Bose–Bose mixture on the triangular tube at filling 1/4 + 1/4

Each site of the infinite triangular tube (three legs, joined by a triangle of rungs at every step) holds any number of bosons a and b, with n = n_a + n_b. A site has 2 leg bonds and 2 rung bonds.
H = −Σ_leg K_ij − ½ Σ_rung K_ij + Σ u_i, with K_ij = a_i†a_j + b_i†b_j + h.c. and u = 2n_a(n_a − 1) + 2n_b(n_b − 1) + 3n_a n_b.
Bound e, the lowest energy per site at mean density ⟨n_a⟩ = 1/4 and ⟨n_b⟩ = 1/4.

Bounds and percentage ranges are rounded outwards (lower ends down, upper ends up). Gaps and other percentages come from the printed numbers.

Anderson's bound writes H as a sum of overlapping cluster Hamiltonians h, each at least its lowest level. A chemical potential handles the density: replacing u by v = u + 2n shifts e by 1. Each h conserves N = Σ n, so small N can be diagonalized (levels at or near the minimum are rounded down, to certified floors). For the tail of large N, h is bounded by a sum of one-site floors, since ±K_ij ≤ n_i + n_j, and minimizing over the composition gives u ≥ (7/4)n² − 2n.
A leg bond has h = −K₁₂ + (1/3)(v₁ + v₂). On |a, b⟩, |ab, 0⟩ (symmetrized) it is [4/3, −2; −2, 7/3]. For N = 0…2 the lowest levels, with their (N_a, N_b), are 0, −0.3334 (1, 0), −0.228 (1, 1). For whole n the floor is (7/12)n² − n ≥ 0.7n − 67/60 on each end, so h ≥ 0.7N − 67/30, which is at least −0.1334 from N = 3 on.
A rung bond has 1/2 times the h of a leg bond.
So e ≥ −1 − 0.3334 − 0.1667 ≥ −1.501.

For the star of bonds around a site, let h be 0.55u + 1.02n at the centre, plus the mean of 0.29u + 0.67n − K over its 2 leg neighbours, plus the mean of 0.16u + 0.29n − 0.5K over its 2 rung neighbours. For N = 0…6 the lowest levels, with their (N_a, N_b), are 0, −0.221 (1, 0), −0.3231 (1, 1), −0.3234 (2, 1), −0.252 (2, 2), −0.088 (3, 2), 0.152 (3, 3), and none is below 0.485 from there to N = 9. For whole n the floor is 0.9625n² − 1.58n ≥ 0.3n − 0.9175 on the centre, 0.25375n² − 0.455n ≥ 0.3n − 0.50125 on each of 2 tips and 0.14n² − 0.265n ≥ 0.3n − 0.57 on each of 2 tips, so h ≥ 0.3N − 3.06, which is at least −0.06 from N = 10 on. The stars add up to H with u replaced by u + 1.98n, so e ≥ −0.99 − 0.3234 ≥ −1.314.

Trial states bound e from above. The best Gutzwiller product of one-site states that was found has probabilities P(0), P(1), … ≈ 0.556, 0.390, 0.052, 0.002, <0.001, … with |⟨a⟩| = 0.48 and |⟨b⟩| = 0.48. From its unrounded amplitudes, on-site energy 0.202 and hopping −1.408 give e ≤ −1.206. Products of clusters of 2 sites, holding 1/2 of the leg bonds, give −1.214. Matrix-product states of bond dimension 2, 4 and 8 give −1.228, −1.237 and −1.241.

In the table, a cluster's bonds first have equal weights within a class, each with its share of its ends. Then each u, n_a, n_b and bond gets its own weight. The chemical potential is optimized for every entry. Sectors up to the listed N (lower for a row's smaller clusters) are certified one by one, on symmetric states, which hold the lowest level by Perron–Frobenius. A star's rim is the bonds among its tips. Gaps from the reweighted bounds to −1.241 are relative to T = 1.41, the size of the hopping energy in the matrix-product state.
clusters | sites | N ≤ | states in the largest sector | e ≥ (equal) | e ≥ (reweighted) | gap | seconds
bonds | 2, 2 | 18 | 50 | −1.501 | −1.501 | 18% | 1
pairs of adjacent bonds of one class | 3, 3 | 5 | 32 | −1.371 | −1.370 | 9.1% | 0.2
triangles + leg bonds | 3, 2 | 5 | 12 | −1.456 | −1.409 | 12% | 0.1
4-rings | 4 | 6 | 100 | −1.365 | −1.365 | 8.8% | 0.1
stars | 5 | 9 | 2588 | −1.316 | −1.314 | 5.2% | 3
stars with their rims | 5 | 9 | 2588 | −1.319 | −1.314 | 5.2% | 4
sections 2 sites long | 6 | 9 | 2716 | −1.319 | −1.319 | 5.5% | 1

Once averaged over the lattice's symmetries, a state has the same ⟨n⟩, ⟨u⟩ and ⟨K⟩ throughout each class, and reweighting exploits that. The optimum of the equally weighted stars has these uncertified averages:
part | averages | its best share of the class's u or K
α: 1 site of degree 4 | ⟨n⟩ = 0.52, ⟨u⟩ = 0.147 | 0.55
β: 2 sites of degree 1 | ⟨n⟩ = 0.50, ⟨u⟩ = 0.124 | 0.29
γ: 2 sites of degree 1 | ⟨n⟩ = 0.44, ⟨u⟩ = 0.101 | 0.16
2 leg bonds α–β | ⟨K⟩ = 0.99 | 1.00
2 rung bonds α–γ | ⟨K⟩ = 0.91 | 1.00
After reweighting, ⟨u⟩ = 0.134 on sites, ⟨K⟩ = 0.97 on leg bonds and ⟨K⟩ = 0.95 on rung bonds. Leaving the weights of n or of u unoptimized gives −1.314 or −1.314. With all weights free, also making equivalent sites agree on every P(n) up to n = 4 gives −1.313. At the reweighted optimum (−1.314) the 5-site cluster has N = 2 and 3 with weights 0.50 and 0.50, and P(n) ≈ 0.541, 0.418, 0.040, 0.001, <0.001, … on a site of degree 4, against 0.548, 0.405, 0.046, 0.001, <0.001, … in the matrix-product state. Thus −1.313 ≤ e ≤ −1.241, and the Gutzwiller bound is too high by 2.4% to 7.6% of T.

With the hopping scaled by s, using reweighted stars:
s | e ≥ | Gutzwiller e ≤
1/4 | −0.278 | −0.229
1/2 | −0.606 | −0.527
3/4 | −0.955 | −0.859
5/4 | −1.677 | −1.562
3/2 | −2.044 | −1.922
2 | −2.783 | −2.651
As e is concave in s, the true hopping energy at s = 1 is at least (−2.783 + 1.241)/1 = −1.542 and at most (−1.241 + 0.278)/0.75 = −1.284.